Bosons with three-body repulsion on the dimerized chain at filling 1

Each site of the infinite dimerized chain (odd and even bonds alternate) holds any number of bosons, n = b†b. A site has 1 odd bond and 1 even bond.
H = −Σ_odd K_ij − 2 Σ_even K_ij + Σ u_i, with K_ij = b_i†b_j + h.c. and u = ½n(n − 1) + n(n − 1)(n − 2).
Bound e, the lowest energy per site at mean density ⟨n⟩ = 1.

Bounds and percentage ranges are rounded outwards (lower ends down, upper ends up). Gaps and other percentages come from the printed numbers.

Anderson's bound writes H as a sum of overlapping cluster Hamiltonians h, each at least its lowest level. A chemical potential handles the density: replacing u by v = u + 1.2n shifts e by 1.2. Each h conserves N = Σ n, so small N can be diagonalized (levels at or near the minimum are rounded down, to certified floors). For the tail of large N, h is bounded by a sum of one-site floors, since ±K_ij ≤ n_i + n_j.
An odd bond has h = −K₁₂ + (1/3)(v₁ + v₂). On |1, 1⟩, |2, 0⟩ (symmetrized) it is [0.8, −2; −2, 17/15]. For N = 0…4 the lowest levels are 0, −0.6, −1.0403, −1.0393, −0.339. For whole n the floor is (1/3)n³ − (5/6)n² − 0.1n ≥ 2n − 73/15 on each end, so h ≥ 2N − 146/15, which is at least 0.2666 from N = 5 on.
An even bond has 2 times the h of an odd bond.
So e ≥ −1.2 + 1/2 × (−1.0403) + 1/2 × (−2.0806) ≥ −2.761.

For the star of bonds around a site, let h be 0.63u + 0.86n at the centre, plus 0.06u + 0.42n − 0.5K for its odd neighbour, plus 0.31u + 0.67n − K for its even neighbour. For N = 0…7 the lowest levels are 0, −0.391, −0.631, −0.6456, −0.48, −0.085, 0.629, 1.765. For whole n the floor is 0.63n³ − 1.575n² + 0.305n ≥ 2n − 4.65 on the centre, 0.06n³ − 0.15n² + 0.01n ≥ 2n − 6.52 on one tip and 0.31n³ − 0.775n² + 0.135n ≥ 2n − 4.35 on one tip, so h ≥ 2N − 15.52, which is at least 0.48 from N = 8 on. The stars add up to H with u replaced by u + 1.95n, so e ≥ −1.95 − 0.6456 ≥ −2.596.

Trial states bound e from above. The best Gutzwiller product of one-site states that was found has probabilities P(0), P(1), … ≈ 0.277, 0.469, 0.230, 0.023, 0.001, <0.001, … with |⟨b⟩| = 0.96. From its unrounded amplitudes, on-site energy 0.4505 and hopping −2.752 give e ≤ −2.301. Products of clusters of 2 sites, holding all the even bonds, give −2.388. Matrix-product states of bond dimension 2, 4, 8 and 12 give −2.434, −2.451, −2.453 and −2.454.

In the table, a cluster's bonds first have equal weights within a class, each with its share of its ends. Then each u, n and bond gets its own weight. The chemical potential is optimized for every entry. Sectors up to the listed N are certified one by one, on symmetric states, which hold the lowest level by Perron–Frobenius. Reweighting the 7 consecutive sites stalled, so that entry repeats the equal weights' bound. Gaps from the reweighted bounds to −2.454 are relative to T = 2.82, the size of the hopping energy in the matrix-product state.
clusters | sites | N ≤ | states in the largest sector | e ≥ (equal) | e ≥ (reweighted) | gap | seconds
bonds | 2, 2 | 24 | 13 | −2.761 | −2.761 | 11% | 0.2
stars | 3 | 8 | 45 | −2.600 | −2.596 | 5.0% | 0.2
4 consecutive sites | 4, 4 | 10 | 146 | −2.551 | −2.538 | 3.0% | 0.5
5 consecutive sites | 5 | 16 | 4845 | −2.525 | −2.506 | 1.8% | 6
6 consecutive sites | 6, 6 | 15 | 7752 | −2.510 | −2.492 | 1.3% | 5
7 consecutive sites | 7 | 17 | 100947 | −2.500 | −2.500 | 1.6% | 250

Once averaged over the lattice's symmetries, a state has the same ⟨n⟩, ⟨u⟩ and ⟨K⟩ throughout each class, and reweighting exploits that. The optimum of the equally weighted 6 consecutive sites has these uncertified averages:
part | averages | its best share of the class's u or K
α: 2 sites of degree 1 | ⟨n⟩ = 0.99, ⟨u⟩ = 0.300 | <0.01
β: 2 sites of degree 2 | ⟨n⟩ = 1.02, ⟨u⟩ = 0.369 | 0.02
γ: 2 sites of degree 2 | ⟨n⟩ = 1.00, ⟨u⟩ = 0.360 | 0.04
2 odd bonds α–β | ⟨K⟩ = 1.91 | 0.02
2 even bonds β–γ | ⟨K⟩ = 1.93 | 0.06
1 odd bond γ–γ | ⟨K⟩ = 1.79 | 0.04
δ: 2 sites of degree 1 | ⟨n⟩ = 1.02, ⟨u⟩ = 0.315 | 0.06
ε: 2 sites of degree 2 | ⟨n⟩ = 1.00, ⟨u⟩ = 0.345 | 0.29
ζ: 2 sites of degree 2 | ⟨n⟩ = 0.97, ⟨u⟩ = 0.331 | 0.59
2 even bonds δ–ε | ⟨K⟩ = 1.98 | 0.32
2 odd bonds ε–ζ | ⟨K⟩ = 1.77 | 0.94
1 even bond ζ–ζ | ⟨K⟩ = 1.87 | 0.62
After reweighting, ⟨u⟩ = 0.348 to 0.353 on sites, ⟨K⟩ = 1.83 on odd bonds and ⟨K⟩ = 1.93 on even bonds. Leaving the weights of n, of u or of the bonds unoptimized gives −2.498, −2.504 or −2.507. With all weights free, also making equivalent sites agree on every P(n) up to n = 4 adds nothing visible. Thus −2.492 ≤ e ≤ −2.454, and the Gutzwiller bound is too high by 5.4% to 6.8% of T.

With the hopping scaled by s, using reweighted 5 consecutive sites:
s | e ≥ | Gutzwiller e ≤ | its largest |⟨b⟩|
1/4 | −0.439 | −0.350 | 0.88
1/2 | −1.104 | −0.964 | 0.92
3/4 | −1.798 | −1.621 | 0.95
5/4 | −3.224 | −2.995 | 0.97
3/2 | −3.947 | −3.699 | 0.97
2 | −5.406 | −5.127 | 0.98
As e is concave in s, the true hopping energy at s = 1 is at least (−5.406 + 2.454)/1 = −2.952 and at most (−2.454 + 1.104)/0.5 = −2.7.